A four-state model of the inverse-distance sum at P in AlP, bounded by hand

AlP has a bond of 2.08 Å, with z pointing from Al to P. Take the Coulomb Hamiltonian Ĥ of 8 electrons (20 more are frozen) in 8 orbitals: 7σ² 8σ² 3π⁴ of Hartree–Fock (RHF) in cc-pVTZ, and the 4 virtual combinations closest to the STO-3G space. A is the inverse-distance sum at P, Σ1/r over the active electrons, with r measured from the P nucleus (in a₀⁻¹).

Keep only the RHF determinant Φ and the normalized parts 8σ 3π → 9σ 4π of ĤΦ, 3π → 4π of AΦ and 8σ² → 9σ² of ĤΦ. In that order, rounding defines a finite model. With rows separated by semicolons, the energy above Φ's, in 0.01 Eh, is
H = [0, 13, 0, 10; 13, 71, −11, 12; 0, −11, 44, 0; 10, 12, 0, 41],
and A = 3.8983 + 0.01B, with
B = [0, 0, 30, 0; 0, −3, 24, 0; 30, 24, −14, 0; 0, 0, 0, 22].
Enclose ⟨B⟩ in the lowest eigenvector ψ of H, whose eigenvalue is E₀. Bounds are rounded outwards.

The bounds on s² and 2sΔ, and the second proof's energy U, are rounded up before they are used. Widths and the percentage come from the printed numbers.

Without its first row and column, H has Gershgorin discs that start at 71 − 11 − 12 = 48, 44 − 11 = 33 and 41 − 12 = 29. By interlacing, its second eigenvalue is at least β = 29. The discs of B give −68 ≤ B ≤ 40. A trial vector with mean energy U and variance σ² is within an angle of ψ whose sine s obeys s² ≤ σ²/(σ² + (β − U)²). If B has mean b and variance Δ² in it, splitting ψ along and across it gives b − 2sΔ − s²(b + 68) ≤ ⟨B⟩ ≤ b + 2sΔ + s²(40 − b).

Φ itself has U = b = 0, σ² = 13² + 10² = 269 and Δ² = 30² = 900. So s² ≤ 269/(269 + 29²) ≈ 0.243, 2sΔ ≤ 29.6, and ⟨B⟩ lies in [−47, 40].

First-order perturbation theory gives (1, −13/71, 0/44, −10/41), and 20 times that rounds to v = (20, −4, 0, −5). Then v·v = 441, Hv = (−102, −84, 44, −53) and Bv = (0, 12, 504, −110), so U = −1439/441 ≈ −3.2630, σ² = 22205/441 − U² ≈ 39.704, b = 502/441 ≈ 1.138 and Δ² = 266260/441 − b² ≈ 602.5. So s² ≤ 39.704/(39.704 + 32.263²) ≈ 0.0368, 2sΔ ≤ 9.42, and ⟨B⟩ lies in [−11, 12].

Correcting each entry but the first by its residual over H_ii − U gives (20, −4 + 97.1/74.3, −44/47.3, −5 + 69.3/44.3), and 5 times that rounds to v = (100, −13, −5, −17). Then v·v = 10483, Hv = (−339, 228, −77, 147) and Bv = (−150, −81, 2758, −374), so U = −38978/10483 ≈ −3.71821, σ² = 194443/10483 − U² ≈ 4.7233, b = −21379/10483 ≈ −2.039 and Δ² = 7775501/10483 − b² ≈ 737.6. So s² ≤ 4.7233/(4.7233 + 32.718²) ≈ 0.00440, 2sΔ ≤ 3.61, and ⟨B⟩ lies in [−6.0, 1.8].

A second proof needs no gap. If H + λB − L is positive, its mean in ψ gives λ⟨B⟩ ≥ L − E₀ ≥ L − U, with U = −3.718 from the last v. Each L is just under the lowest eigenvalue of H + λB, found numerically, at the best of 12 round λ of each sign. For λ = 0.05 and L = −3.87 that matrix is [3.87, 13, 1.5, 10; 13, 74.72, −9.8, 12; 1.5, −9.8, 47.17, 0; 10, 12, 0, 45.97]. Eliminating from the last row up, exactly but shown rounded, leaves [1.6947, 10.3896, 1.5; 10.3896, 71.5875, −9.8; 1.5, −9.8, 47.17], then [1.647, 10.7012; 10.7012, 69.5515], and finally 1.647 − 10.7012²/69.5515 ≈ 0.0005. All pivots are positive, so ⟨B⟩ ≥ (−3.87 + 3.718)/0.05 = −3.04.

For λ = −0.05 and L = −3.76 that matrix is [3.76, 13, −1.5, 10; 13, 74.91, −12.2, 12; −1.5, −12.2, 48.46, 0; 10, 12, 0, 43.66]. Eliminating from the last row up, exactly but shown rounded, leaves [1.4696, 10.2515, −1.5; 10.2515, 71.6118, −12.2; −1.5, −12.2, 48.46], then [1.4231, 9.8739; 9.8739, 68.5404], and finally 1.4231 − 9.8739²/68.5404 ≈ 0.0007. All pivots are positive, so ⟨B⟩ ≤ (−3.76 + 3.718)/(−0.05) = 0.84.

The second proof's interval is 2.0 times narrower than the first proof's best. Together they put ⟨B⟩ in [−3.04, 0.84], and this model's ⟨A⟩ in [3.8679, 3.9067] a₀⁻¹. Diagonalization (uncertified) gives E₀ = −3.776, a second eigenvalue of 34.9 against β = 29, and ⟨B⟩ = −1.100, of whose size the width is 353%. With all ¹A₁ states of these orbitals, ⟨A⟩ would be 3.891; the bounds cover neither the truncation nor the rounding.